Slicing a valley into transverse oscillators

A particle in two dimensions has H = −∇² + V with V = (4x² + 3)²(y − x²/4)² (ħ²/2m = 1). E₀ is its lowest energy. Bound E₀ from below by solving for y at fixed x, and from above by a trial state.

Bounds are rounded outwards (lower ones down, upper ones up). Gaps and percentages come from the rounded numbers as printed.

At fixed x the y oscillator has energy at least 4x² + 3. So E₀ is at least the lowest level of a particle on the line, for which now V = 4x² + 3. That confines, though the valley's floor is flat. Its ground state is even, so work on x > 0. For real W(x), integrating ‖ψ′ + Wψ‖² by parts gives H = A†A + U, with A = d/dx + W and U = V + W′ − W² (W(0) = 0 leaves no boundary term). As A†A ≥ 0, E₀ ≥ inf U, and a number lies under U if the difference can be written with no negative term.

With W = ax, U = (4 − a²)x² + a + 3, and inf U is largest near a = 2.00. For W = 2x,
  W′ = 2 and W² = 4x²
  U = 5
so E₀ ≥ 5.

Upper bound, in the plane. Under ψ², let x and y − κx²/4 be independent Gaussians with variances α and β, and means 0. The Gaussian has ⟨H⟩ = 1/(4α) + 1/(4β) + ακ²/(16β) + β(48α² + 24α + 9) + (1 − κ)²(105α⁴ + 45α³/2 + 27α²/16), and α = 3/16, β = 1/8 and κ = 3/4 give E₀ ≤ 4/3 + 2 + 27/512 + 243/128 + 22113/1048576 < 5.31.

So 5.00 ≤ E₀ ≤ 5.31, a gap of 6.0% of the zero-point energy. Numerically (uncertified) E₀ ≈ 5.157. On the same scale the lower bound misses it by 3.0%, and the upper by 3.0%. The problem on the line has its level near 5.000, so slicing causes 100% of the best lower bound's miss.